The first gap of the optical superlattice −2.5 cos 4x + 1.5 cos 6x

An atom on the infinite line has H = −d²/dx² + V with V = −2.5 cos 4x + 1.5 cos 6x, of period π, in recoil units. Bound the gap between bands 1 and 2.

Bounds are rounded outwards (lower ones down, upper ones up). Percentages, and bounds on the gap for this V, come from the printed numbers.

V is even, so by Floquet theory gap n lies between the levels aₙ and bₙ that grow out of cos nx and sin nx. Here they are a₁ and b₁, of antiperiod π. Adding the amplitudes gives V ≥ v = −4.

a₁ is the lowest level among cos x, cos 3x, cos 5x, …, where
V cos x = −1.25 cos 3x − 0.5 cos 5x + 0.75 cos 7x
V cos 3x = −1.25 cos x + 0.75 cos 3x − 1.25 cos 7x + 0.75 cos 9x
V cos 5x = −0.5 cos x − 1.25 cos 9x + 0.75 cos 11x
Twice the mean of f(H − E)g, for f and g up to cos 5x, is the matrix

  [1 − E, −1.25, −0.5]
  [−1.25, 9.75 − E, 0]
  [−0.5, 0, 25 − E]

At E = 0.815 its pivots in Gaussian elimination (exact in sign) are 0.185, 0.489 and −0.504. As one is negative, min–max gives a₁ < 0.815. On the omitted waves H − E ≥ q² + v − E, where q ≥ 7 is the wave number. So the Schur complement is at least the matrix minus Σ uuᵀ/(q² + v − E), with u each wave's column of couplings. For the lower bound take E = 0.807:

omitted | u | denominator
cos 7x | (0.75, −1.25, 0) | 49 − 4 − 0.807 = 44.193
cos 9x | (0, 0.75, −1.25) | 81 − 4 − 0.807 = 76.193
cos 11x | (0, 0, 0.75) | 121 − 4 − 0.807 = 116.193

The entries that change are
(1, 1): 0.193 − 0.5625/44.193 ≈ 0.1802717
(1, 2): −1.25 + 0.9375/44.193 ≈ −1.2287862
(2, 2): 8.943 − 1.5625/44.193 − 0.5625/76.193 ≈ 8.9002612
(2, 3): 0 + 0.9375/76.193 ≈ 0.0123043
(3, 3): 24.193 − 1.5625/76.193 − 0.5625/116.193 ≈ 24.1676518

The pivots become 0.180, 0.524 and 0.794. As none is negative, a₁ ≥ 0.807.

b₁ is the lowest level among sin x, sin 3x, sin 5x, …, where
V sin x = 1.25 sin 3x − 2 sin 5x + 0.75 sin 7x
V sin 3x = 1.25 sin x − 0.75 sin 3x − 1.25 sin 7x + 0.75 sin 9x
V sin 5x = −2 sin x − 1.25 sin 9x + 0.75 sin 11x
Up to sin 5x the matrix is

  [1 − E, 1.25, −2]
  [1.25, 8.25 − E, 0]
  [−2, 0, 25 − E]

At E = 0.631 its pivots are 0.369, 3.38 and −0.0331. As one is negative, b₁ < 0.631. For the lower bound take E = 0.61:

omitted | u | denominator
sin 7x | (0.75, −1.25, 0) | 49 − 4 − 0.61 = 44.39
sin 9x | (0, 0.75, −1.25) | 81 − 4 − 0.61 = 76.39
sin 11x | (0, 0, 0.75) | 121 − 4 − 0.61 = 116.39

The entries that change are
(1, 1): 0.39 − 0.5625/44.39 ≈ 0.3773282
(1, 2): 1.25 + 0.9375/44.39 ≈ 1.2711196
(2, 2): 7.64 − 1.5625/44.39 − 0.5625/76.39 ≈ 7.5974371
(2, 3): 0 + 0.9375/76.39 ≈ 0.0122725
(3, 3): 24.39 − 1.5625/76.39 − 0.5625/116.39 ≈ 24.3647129

The pivots become 0.377, 3.32 and 0.0221. As none is negative, b₁ ≥ 0.61.

So 0.176 ≤ a₁ − b₁ ≤ 0.205. With other numbers of waves in each sector:

waves | b₁ | a₁ | uncertainty/gap | time
1 | [0.44, 1.01] | [0.61, 1.01] | 495% | 2 ms
2 | [0.57, 0.80] | [0.805, 0.825] | 127% | 2 ms
3 | [0.610, 0.631] | [0.8073, 0.8148] | 15% | 2 ms
4 | [0.61176, 0.61249] | [0.807950, 0.808037] | 0.42% | 2 ms
5 | [0.611799, 0.611864] | [0.8079540, 0.8079623] | 0.037% | 2 ms
6 | [0.6118014, 0.6118035] | [0.80795428, 0.80795465] | 0.0013% | 2 ms
7 | [0.61180145, 0.61180150] | [0.80795429, 0.80795430] | 3.1×10⁻⁵% | 2 ms

The gap therefore lies in [0.19615279, 0.19615285]. Against a₁ ≈ 0.807954, the upper bound from three waves, 0.814794, is 0.006840 too high and the lower one, 0.807342, is 0.000612 too low. Using the smallest denominator throughout would leave it 0.000672 too low. Aronszajn's projection of V − v on the same waves leaves it 0.000554 too low.

A band's Wannier function is centred on x = 0 if its two edges have the same parity, and on π/2 otherwise (Kohn, Zak). Certified with up to 24 waves, and rounded outwards:

band | bottom | top | centre
1 | a₀ ≥ −0.23 | b₁ ≤ 0.62 | π/2
2 | a₁ ≥ 0.80 | a₂ ≤ 2.66 | 0
3 | b₂ ≥ 5.14 | b₃ ≤ 8.42 | 0

Changing one amplitude:

amplitude of cos 6x | a₁ − b₁
−1.5 | [−0.197, −0.196]
0 | 0, as the period shortens
0.75 | [0.0982, 0.0983]
1.5 | [0.196, 0.197]
3 | [0.390, 0.391]
4.5 | [0.579, 0.580]